Ground state of 6 logarithmic charges on the real line beside 1 fixed charge

6 classical unit charges move on the real line, with the pair energy −ln|x − x′|. Each also has the energy U(x) = x²/2 − 2x − ln|x|, from a displaced harmonic trap and a charge 1 fixed at 0. Find the lowest energy E₀, and how many charges lie on each side of 0.

Bounds, including the cost of any other n, are rounded outwards (lower ones down, upper ones up). Gaps come from the printed bounds.

With the order fixed, and the number n of charges left of 0, every term is convex, so the energy lies above its tangent plane and a stationary point is that sector's minimum. Following Stieltjes, let y = Π(x − x_i). The force on x_i from the other mobile charges is y″/(2y′), and must equal U′ = x − 2 − 1/x. So xy″ + (−2x² + 4x + 2)y′ vanishes at all 6 zeros of y, and is a multiple of y. The leading power fixes the factor as −12x + λ, with λ still free.

Moving −12xy to the left leaves a tridiagonal eigenvalue problem for λ:
1 ↦ 12x
x ↦ 10x² + 4x + 2
x² ↦ 8x³ + 8x² + 6x
x³ ↦ 6x⁴ + 12x³ + 12x²
x⁴ ↦ 4x⁵ + 16x⁴ + 20x³
x⁵ ↦ 2x⁶ + 20x⁵ + 30x⁴
x⁶ ↦ 24x⁶ + 42x⁵
The leading minors of λ minus this matrix, by the three-term recursion, are
λ
λ² − 4λ − 24
λ³ − 12λ² − 52λ + 192
λ⁴ − 24λ³ − 4λ² + 1200λ
λ⁵ − 40λ⁴ + 260λ³ + 2704λ² − 12960λ − 23040
λ⁶ − 60λ⁵ + 940λ⁴ + 384λ³ − 66560λ² + 92160λ + 460800
λ⁷ − 84λ⁶ + 2296λ⁵ − 18816λ⁴ − 97616λ³ + 1462464λ² − 662400λ − 9123840

The last has 7 real roots. Each gives a y with a different n, as isolating its zeros in interval arithmetic shows, so every sector is covered. Σx and E use the unrounded zeros.
λ | Σx | zeros | n | E, at least
−7.206 | 15.603 | 0.626, 1.382, 2.15, 2.937, 3.773, 4.735 | 0 | −17.0452
−2.216 | 13.108 | −0.817, 1.053, 1.908, 2.745, 3.615, 4.604 | 1 | −17.398395
3.377 | 10.311 | −1.183, −0.416, 1.558, 2.493, 3.417, 4.443 | 2 | −15.3740
10.07 | 6.965 | −1.493, −0.753, −0.246, 2.098, 3.135, 4.224 | 3 | −10.7529
17.784 | 3.108 | −1.773, −1.052, −0.524, −0.164, 2.7, 3.921 | 4 | −3.2140
26.392 | −1.196 | −2.03, −1.324, −0.791, −0.388, −0.119, 3.456 | 5 | 7.5623
35.799 | −5.899 | −2.269, −1.575, −1.042, −0.62, −0.301, −0.091 | 6 | 21.9520
Each sector attains its E, so −17.398395 ≤ E₀ ≤ −17.398394, with n = 1. Any other n costs at least 0.35 more. For n = 1, y ≈ x⁶ − 13.11x⁵ + 62.30x⁴ − 123.6x³ + 63.89x² + 83.06x − 74.97.

Cluster bounds, for comparison. Averaging over all subsets of m charges, E is 30/(m(m − 1)) times the mean energy of a subset in the weaker field tU, with t = (m − 1)/5. The same equation gives a subset's minimum. The last column is the gap per pair, relative to the unit coupling.
m | t | best positions | minimum | factor | lower bound | gap
2 | 1/5 | 1.135, 3.997 | −1.68033 | 15 | −25.205 | 52%
3 | 2/5 | 0.886, 2.531, 4.338 | −4.24052 | 5 | −21.203 | 25%
4 | 3/5 | 0.759, 1.933, 3.156, 4.525 | −7.67685 | 5/2 | −19.193 | 12%
5 | 4/5 | −0.803, 1.238, 2.28, 3.324, 4.486 | −12.09805 | 3/2 | −18.148 | 5.0%